Deep tunnelling of CD₃ in tribromo(methyl)germane

The CD₃ group of tribromo(methyl)germane (SMILES [CH3][Ge]([Br])([Br])[Br]) turns about its C–Ge bond. In cm⁻¹, on 2π-periodic functions,

H = −2.59 d²/dφ² + V, V = 478(1 − cos 3φ)/2 + (1 − cos 6φ)/2.

V was fitted to MP2/def2-TZVP energies along a relaxed scan, and F = 2.59 comes from the reduced moment of inertia; the rounded numbers define H.

The ground state, of energy E₀, has period 2π/3. The lowest level whose state gains a phase exp(2πi/3) over that angle lies higher by δ. Bound δ without subtracting two energies. All claims are about this model, not about experiment.

Bounds on E₀, δ and the integrals M and R are rounded outwards (lower ones down, upper ones up), but the tabulated q± and ψ± to the nearest. Ratios, percentages and bounds on δ come from the printed numbers.

Put θ = 3φ, let ψ be the ground state, and write M = ∫ψ² dθ and R = ∫ψ⁻² dθ over one period. Write the other state as fψ, with f(θ + 2π) = exp(2πi/3)f(θ). Then δ = min 23.31∫ψ²|f′|²/∫ψ²|f|². Over any period f changes by √3|f|, so by Cauchy–Schwarz 3|f|² ≤ R∫ψ²|f′|², and δ ≥ 69.93/(MR). Since 4·1 < 478, V rises all the way from θ = 0 to π, and ψ falls. Now try f = 1 + (exp(2πi/3) − 1)t, with t(θ) = R⁻¹∫₀^θ ψ⁻². It has |f|² = 1 − 3t(1 − t), and ψ²t ≤ θ/R up to π, so ∫ψ²|f|² ≥ M − 3π²/R and δ ≤ 69.93/(MR − 3π²).

A rough E₀ is enough. With c = cos θ, exp(2.14c) has local energy 133.2495 − 189.1166c + 105.7505c² ≥ 48.6, which is Barta's lower bound. The state cos^8(θ/2) has ⟨c⟩ = 8/9 and energy 23.31·8²/60 + 478/18 + 17/(9·10) ≈ 24.86 + 26.56 + 0.19. So 48.6 ≤ E₀ ≤ 51.7.

Start at the barrier top with ψ = 1, ψ′ = 0, and follow ψ″ = qψ, q = (V − E₀)/23.31, into the well. By Sturm's comparison a larger q makes ψ larger. On 8 steps of 22.5°, use q₊ = (max V − 48.6)/23.31 or q₋ = (min V − 51.7)/23.31, with values of ψ± at each step's end:

θ | V | q₋ | q₊ | ψ₋ | ψ₊
180° to 157.5° | 478.0 to 460.0 | 17.51 | 18.42 | 2.68 | 2.79
157.5° to 135° | 460.0 to 408.5 | 15.31 | 17.65 | 12.4 | 14.2
135° to 112.5° | 408.5 to 331.3 | 12.00 | 15.44 | 51.3 | 68.6
112.5° to 90° | 331.3 to 240.0 | 8.078 | 12.13 | 173 | 286
90° to 67.5° | 240.0 to 148.4 | 4.148 | 8.211 | 450 | 969
67.5° to 45° | 148.4 to 70.5 | 0.8066 | 4.281 | 872 | 2550
45° to 22.5° | 70.5 to 18.3 | −1.431 | 0.9396 | 1230 | 5000
22.5° to 0° | 18.3 to 0.0 | −2.218 | −1.298 | held | 7180

The first entries are cosh(4.185π/8) and cosh(4.292π/8). ψ₋ is held constant from the step on which it would turn down, since the true ψ keeps rising. Integrating exactly, M ≤ 2∫ψ₊² ≤ 4.45×10⁷ and R ≤ 2∫ψ₋⁻² ≤ 0.480, which already proves δ ≥ 3.27×10⁻⁶ cm⁻¹. The table refines the steps, and its starred rows use 51.463 ≤ E₀ ≤ 51.464, from 11 plane waves and a Schur complement.

steps | M | R | δ | upper/lower | time
8 | [2520000, 4.45×10⁷] | [0.466, 0.480] | [3.27×10⁻⁶, 5.96×10⁻⁵] | 18 | 1 ms
20 | [6190000, 2.09×10⁷] | [0.4669, 0.4715] | [7.09×10⁻⁶, 2.42×10⁻⁵] | 3.4 | 2 ms
100 | [9670000, 1.37×10⁷] | [0.4675, 0.4698] | [1.08×10⁻⁵, 1.55×10⁻⁵] | 1.44 | 8 ms
500 | [1.05×10⁷, 1.26×10⁷] | [0.4677, 0.4696] | [1.18×10⁻⁵, 1.43×10⁻⁵] | 1.21 | 40 ms
2500 | [1.07×10⁷, 1.24×10⁷] | [0.4677, 0.4696] | [1.20×10⁻⁵, 1.40×10⁻⁵] | 1.17 | 200 ms
2500* | [1.0853×10⁷, 1.0949×10⁷] | [0.469360, 0.469382] | [1.360×10⁻⁵, 1.373×10⁻⁵] | 1.0096 | 200 ms
20000* | [1.0894×10⁷, 1.0908×10⁷] | [0.4693695, 0.4693726] | [1.3658×10⁻⁵, 1.3677×10⁻⁵] | 1.0014 | 1.4 s

At 2500 steps the rough E₀ accounts for 94% of ln(upper/lower). In the end E₀ is known to 0.001 cm⁻¹ and δ to 1.9×10⁻⁸, or 0.14% of itself; subtraction would need both levels to 10 digits (uncertified, it gives 1.3667×10⁻⁵). Half a tunnelling period of the CD₃ group in tribromo(methyl)germane is about 1.2×10⁻⁶ s. Mathieu's deep-well formula 139.86·√(2/π)·s^(3/4)·exp(−4√s), with s = 478/23.31 ≈ 20.5062 and the term 1(1 − cos 6φ)/2 ignored, gives 1.46×10⁻⁵, or 1.07 times the lower bound.

Gaps and ratios use the printed bounds unless stated. Intermediate decimals and uncertified values are each rounded from full precision. The final bounds are the row with 20000 steps, and the worked staircase is the first row.